Slicing a valley into transverse oscillators

(a) A particle in two dimensions has H = −∇² + V with V = x⁴/2 − x/2 + (3x² + 1)²y² (ħ²/2m = 1). E₀ is its lowest energy. Bound E₀ from below by solving for y at fixed x, and from above by a trial state.
(b) As in (a), with V = x⁴/2 − 3x + (3x² + 1)²y².

Bounds are rounded outwards (lower ones down, upper ones up). Gaps and percentages come from the rounded numbers as printed.

(a) At fixed x the y oscillator has energy at least 3x² + 1. So E₀ is at least the lowest level of a particle on the line, for which now V = x⁴/2 + 3x² − x/2 + 1. For real W(x), integrating ‖ψ′ + Wψ‖² by parts gives H = A†A + U, with A = d/dx + W and U = V + W′ − W². As A†A ≥ 0, E₀ ≥ inf U, and a number lies under U if the difference can be written with no negative term.

With W = ax, U = x⁴/2 + (3 − a²)x² − x/2 + a + 1, and inf U is largest near a = 1.68. For W = 5x/3,
  W′ = 5/3 and W² = 25x²/9
  U = x⁴/2 + 2x²/9 − x/2 + 8/3
  U − 5/2 = x⁴/2 + 2x²/9 − x/2 + 1/6 = (1/2)(x² − 1/4)² + (17/36)(x − 9/17)² + 5/1632 ≥ 0
so E₀ ≥ 5/2 = 2.5.

With W = bx + a, U = x⁴/2 + (3 − b²)x² − (2ab + 1/2)x − a² + b + 1, and inf U is largest near a = −0.138 and b = 1.81. For W = 9x/5 − 3/20,
  W′ = 9/5 and W² = 81x²/25 − 27x/50 + 9/400
  U = x⁴/2 − 6x²/25 + x/25 + 1111/400
  U − 109/40 = x⁴/2 − 6x²/25 + x/25 + 21/400 = (1/2)(x² − 3/10)² + (3/50)(x + 1/3)² + 1/1200 ≥ 0
so E₀ ≥ 109/40 > 2.72.

Upper bound, in the plane. Under ψ², let x and y be independent Gaussians with variances α and β, and means x₀ and 0. The Gaussian has ⟨H⟩ = 1/(4α) + 1/(4β) + x₀⁴/2 + 3x₀²α + 3α²/2 − x₀/2 + β(9x₀⁴ + 54x₀²α + 6x₀² + 27α² + 6α + 1), and α = 1/4, β = 1/4 and x₀ = 0 give E₀ ≤ 1 + 1 + 3/32 + 67/64 = 201/64 < 3.15.

So 2.72 ≤ E₀ ≤ 3.15, a gap of 14% of the zero-point energy (3.17). Numerically (uncertified) E₀ ≈ 2.933. On the same scale the lower bounds 2.50 and 2.72 miss it by 14% and 6.7%, and the upper by 6.8%. The problem on the line has its level near 2.825, so slicing causes 51% of the best lower bound's miss.

(b) At fixed x the y oscillator has energy at least 3x² + 1. So E₀ is at least the lowest level of a particle on the line, for which now V = x⁴/2 + 3x² − 3x + 1.

With W = ax, U = x⁴/2 + (3 − a²)x² − 3x + a + 1, and inf U is largest near a = 1.11. For W = x,
  W′ = 1 and W² = x²
  U = x⁴/2 + 2x² − 3x + 2
  U − 7/8 = x⁴/2 + 2x² − 3x + 9/8 = 2(x − 3/4)² + x⁴/2 ≥ 0
so E₀ ≥ 7/8 > 0.87.

With W = bx + a, U = x⁴/2 + (3 − b²)x² − (2ab + 3)x − a² + b + 1, and inf U is largest near a = −0.807 and b = 1.86. For W = 9x/5 − 4/5,
  W′ = 9/5 and W² = 81x²/25 − 72x/25 + 16/25
  U = x⁴/2 − 6x²/25 − 3x/25 + 54/25
  U − 33/16 = x⁴/2 − 6x²/25 − 3x/25 + 39/400 = (1/2)(x² − 3/8)² + (27/200)(x − 4/9)² + 1/1920 ≥ 0
so E₀ ≥ 33/16 > 2.06.

With W = kx² + bx + a, U = (1/2 − k²)x⁴ − 2bkx³ + (−2ak − b² + 3)x² + (−2ab + 2k − 3)x − a² + b + 1, and inf U is largest near a = −0.757, b = 1.77 and k = 0.199. For W = x²/4 + 7x/4 − 3/4,
  W′ = x/2 + 7/4 and W² = x⁴/16 + 7x³/8 + 43x²/16 − 21x/8 + 9/16
  U = 7x⁴/16 − 7x³/8 + 5x²/16 + x/8 + 35/16
  U − 13/6 = 7x⁴/16 − 7x³/8 + 5x²/16 + x/8 + 1/48 = (7/16)(x² − x − 1/6)² + (1/48)(x − 1/2)² + 1/288 ≥ 0
so E₀ ≥ 13/6 > 2.16.

Upper bound, in the plane. The Gaussian has ⟨H⟩ = 1/(4α) + 1/(4β) + x₀⁴/2 + 3x₀²α + 3α²/2 − 3x₀ + β(9x₀⁴ + 54x₀²α + 6x₀² + 27α² + 6α + 1), and α = 1/5, β = 1/5 and x₀ = 2/5 give E₀ ≤ 5/4 + 5/4 − 1289/1250 + 3874/3125 = 8464/3125 < 2.71.

So 2.16 ≤ E₀ ≤ 2.71, a gap of 11% of the zero-point energy (4.96). Numerically (uncertified) E₀ ≈ 2.381. On the same scale the lower bounds 0.87, 2.06 and 2.16 miss it by 30%, 6.5% and 4.5%, and the upper by 6.6%. The problem on the line has its level near 2.250, so slicing causes 59% of the best lower bound's miss.